Rydberg blockade on a 16-site patch of the honeycomb lattice, at detuning Δ = 0

16 atoms sit on a triangular grid of spacing 1 (dots are empty):
 .   .   .   1   .
   .   .   2   .   3
 4   5   .   6   7
   .   8   9   .   .
10  11   .  12  13
   .   .  14   .  15
 .   .   .  16   .
A radius of 1.9 blockades 39 pairs. No such pair may be doubly excited. In units of half the Rabi frequency, H = −Σ σˣᵢ − Δk on the allowed configurations, where k counts excited atoms and Δ = 0. Bound the lowest energy E₀.

Bounds, including those on Hψ/ψ, ⟨k⟩ and the cliques' levels, are rounded outwards (lower ones down, upper ones up). Widths come from the printed bounds.

Keeping the blockade only inside the cliques {1,3,6}, {2,7}, {4,5,8}, {9,12,13,14}, {10,11}, {15,16} enlarges the space, which can only lower the energy. Each clique is then a superatom whose drive grows as √size, with lowest level −√4 = −2, −√3 > −1.733 and −√2 > −1.415, so E₀ ≥ −2 − 2×1.733 − 3×1.415 = −9.711.

Off-diagonal elements are ≤ 0, so E₀ ≥ min Hψ/ψ for any ψ > 0 (Barta). The N(k) configurations with k excitations leave at most F(k) atoms free to be excited. Take ψ = 0.61ᵏ. Then Hψ/ψ (last column) is lowest for an excited set that leaves the most free:
k | N | such a set | its free atoms | F | −k/0.61 − 0.61F ≥
0 | 1 | {} | {1…16} | 16 | −9.76
1 | 16 | {1} | {4,5,7…16} | 12 | −8.96
2 | 81 | {1,7} | {4,5,8,10,11,12,14,15,16} | 9 | −8.77
3 | 163 | {1,5,10} | {7,12…16} | 6 | −8.58
4 | 125 | {1,5,7,10} | {12,14,15,16} | 4 | −9
5 | 33 | {1,5,7,10,14} | {15} | 1 | −8.81
6 | 2 | {1,5,7,10,14,15} | {} | 0 | −9.84
So this ψ gives E₀ ≥ −9.84. From above, ψ = 0.55ᵏ weights the rows by N×0.3025ᵏ ≈ 1, 4.84, 7.41, 4.51, 1.05, 0.0836, 0.00153. The unrounded weights give ⟨k⟩ ≥ 2.001, so E₀ ≤ −(2/0.55)⟨k⟩ ≤ −7.27.

Now let ψ be any function of k. Barta gives E₀ ≥ −8.81 if every ratio r(k) = ψ(k+1)/ψ(k) has F(k)r(k) ≤ 8.81 − k/r(k−1). Rounding each down:
  r(0) = 8.81/16 → 0.5506
  r(1) = (8.81 − 1/0.5506)/12 → 0.5828
  r(2) = (8.81 − 2/0.5828)/9 → 0.5975
  r(3) = (8.81 − 3/0.5975)/6 → 0.6315
  r(4) = (8.81 − 4/0.6315)/4 → 0.6189
  r(5) = (8.81 − 5/0.6189)/1 → 0.7311
and finally 8.81 − 6/0.7311 ≈ 0.60 ≥ 0. This is a tridiagonal eigenproblem with squared off-diagonals (k+1)F(k) = 16, 24, 27, 24, 20, 6. Rayleigh's upper bound replaces F(k) by its mean (k+1)N(k+1)/N(k), giving 16, 2²×81/16 ≈ 20.3, 3²×163/81 ≈ 18.1, 4²×125/163 ≈ 12.3, 5²×33/125 ≈ 6.60, 6²×2/33 ≈ 2.18.

Or each excited atom brings its own factor:
atoms | neighbours | factor | true occupation ≈
1, 3, 4, 10, 15, 16 | 1: {2,3,6} | 0.67 | 0.19
2, 5, 7, 11, 13, 14 | 2: {1,5,6,7,9} | 0.65 | 0.13
6, 8, 12 | 6: {1,2,3,7,8,9,12} | 0.33 | 0.05
9 | 9: {2,5,6,7,8,11,12,13,14} | 0.22 | 0.03
Of the 421 configurations, none is worse than the first of these three:
  none excited, all free: −6×0.67 − 6×0.65 − 3×0.33 − 0.22 ≥ −9.130
  {1,5,7,10,14,15} excited, none free: −3/0.67 − 3/0.65 ≥ −9.093
  {1,5,7,10,12} excited, none free: −2/0.67 − 2/0.65 − 1/0.33 ≥ −9.093
So E₀ ≥ −9.130, against −9.84 with one factor.

Barta's and Rayleigh's bounds, each optimized separately, with parameters counted after symmetry and widths relative to the 7.4916 that driving provably gains:
  ψ(k), from the two tridiagonal eigenvalues (6 parameters): [−8.8069, −7.3129], 20%
  a factor per excited atom (4 parameters): [−9.1097, −7.4247], 22%
  × a function of k (9 parameters): [−8.3995, −7.4418], 13%
  × a factor per free atom (13 parameters): [−7.6113, −7.4881], 1.6%
  × pair factors at distance 2 in the blockade graph (21 parameters): [−7.5685, −7.4892], 1.1%
  eigenvector (all 421 configurations): [−7.4917, −7.4916]

Eigenvectors also give E₀ ≥ −6.9948 at Δ = −0.25 and −8.0448 at 0.25. By concavity in Δ, the ground state's ⟨k⟩ lies between 4(7.4916 − 6.9948) = 1.9872 and 4(8.0448 − 7.4916) = 2.2128.